The Neumann gap of a polyomino of 16 squares

· A B · ·
· C D · ·
E F G H I
J K L M ·
N O P · ·

With ∂ψ/∂n = 0 on the boundary of these 16 unit squares, the continuum −∇² has λ₁ = 0. Bound λ₂. Where is its eigenfunction steepest?

Bounds are rounded outwards (lower ones down, upper ones up). Widths come from the printed bounds.

Let m be the mean of ψ on a square. Over adjacent pairs, Σ(m − m′)² ≤ ∫|∇ψ|², and the variance within the squares is at most ∫|∇ψ|²/π². Adding the variances between and within them gives 1/λ₂ ≤ 1/a + 1/π², where a is the gap of the squares' graph Laplacian.

Dropping BD, DG, JK, KL, LM, NO and OP leaves a tree. Join every pair of squares by its path. By Cauchy–Schwarz, 16/a is at most the largest total length of the paths through one link.

link | smaller side | sizes | each side's summed distances to it | total length
FG | GHILMP | 6, 10 | 8, 17 | 6×10 + 10×8 + 6×17 = 242
CF | ABCD | 4, 12 | 4, 23 | 4×12 + 12×4 + 4×23 = 188
GH | HIM | 3, 13 | 2, 30 | 3×13 + 13×2 + 3×30 = 155
EF | EJN | 3, 13 | 3, 25 | 3×13 + 13×3 + 3×25 = 153
EJ | JN | 2, 14 | 1, 38 | 2×14 + 14×1 + 2×38 = 118
AC | AB | 2, 14 | 1, 36 | 2×14 + 14×1 + 2×36 = 114
GL | LP | 2, 14 | 1, 32 | 2×14 + 14×1 + 2×32 = 106
FK | KO | 2, 14 | 1, 28 | 2×14 + 14×1 + 2×28 = 98
JN | N | 1, 15 | 0, 52 | 15 + 52 = 67
AB | B | 1, 15 | 0, 50 | 15 + 50 = 65
LP | P | 1, 15 | 0, 46 | 15 + 46 = 61
HI | I | 1, 15 | 0, 44 | 15 + 44 = 59
HM | M | 1, 15 | 0, 44 | 15 + 44 = 59
KO | O | 1, 15 | 0, 42 | 15 + 42 = 57
CD | D | 1, 15 | 0, 38 | 15 + 38 = 53

So a ≥ 8/121 and λ₂ ≥ 0.0656. The full Laplacian has the diagonal (2, 2, 3, 3, 2, 4, 4, 3, 1, 3, 4, 4, 2, 2, 3, 2). With 0.354 taken off it, the pivots are 1.65, 1.04, 1.68, 0.190, 1.65, −2.22, 14.4, 2.58, 0.258, 2.01, 3.01, 3.38, 0.344, 1.04, 0.955, 0.0092. Only F's is negative, so a > 0.354 and λ₂ ≥ 0.341. From above, try a bilinear ψ with these corner values:

  ·  24  24  24   ·   ·
  ·  19  19  19   ·   ·
 −4   4   8   5  −3  −4
 −6  −5  −3  −3  −3  −4
−12 −12 −10  −8  −5   ·
−15 −14 −13 −12   ·   ·

Summed from A to P, ∫|∇ψ|² = (150 + 150 + 1054 + 960 + 352 + 658 + 564 + 256 + 6 + 256 + 318 + 226 + 96 + 40 + 52 + 88)/6 = 871, ∫ψ² = (16716 + 16716 + 6148 + 6330 + 436 + 364 + 390 + 148 + 444 + 2884 + 2184 + 1408 + 858 + 6340 + 5428 + 4204)/36 = 11833/6 and ∫ψ = 1/2. Without its mean, ψ gives λ₂ ≤ 0.442. On triangles of diameter h, Crouzeix–Raviart elements with Liu's correction, and conforming linear ones, give these lower and upper bounds:

h | edges | lower | upper | width/upper | time
1 | 106 | 0.374 | 0.442 | 15% | 8 ms
1/2 | 404 | 0.393 | 0.418 | 6.0% | 10 ms
1/4 | 1576 | 0.4006 | 0.4099 | 2.3% | 30 ms
1/8 | 6224 | 0.4033 | 0.4069 | 0.88% | 0.3 s (also bounding λ₃ to λ₆)

As the last mesh also gives λ₃ ≥ 0.480, the level is simple. An accurate trial state spends these percentages of its kinetic energy in each square, uncertified:

 ·  3  3  ·  ·
 · 19 17  ·  ·
 6 15 13  4 <1
 4  6  5  1  ·
 1  1  2  ·  ·

C, D and F take 51% of it, on 19% of the area.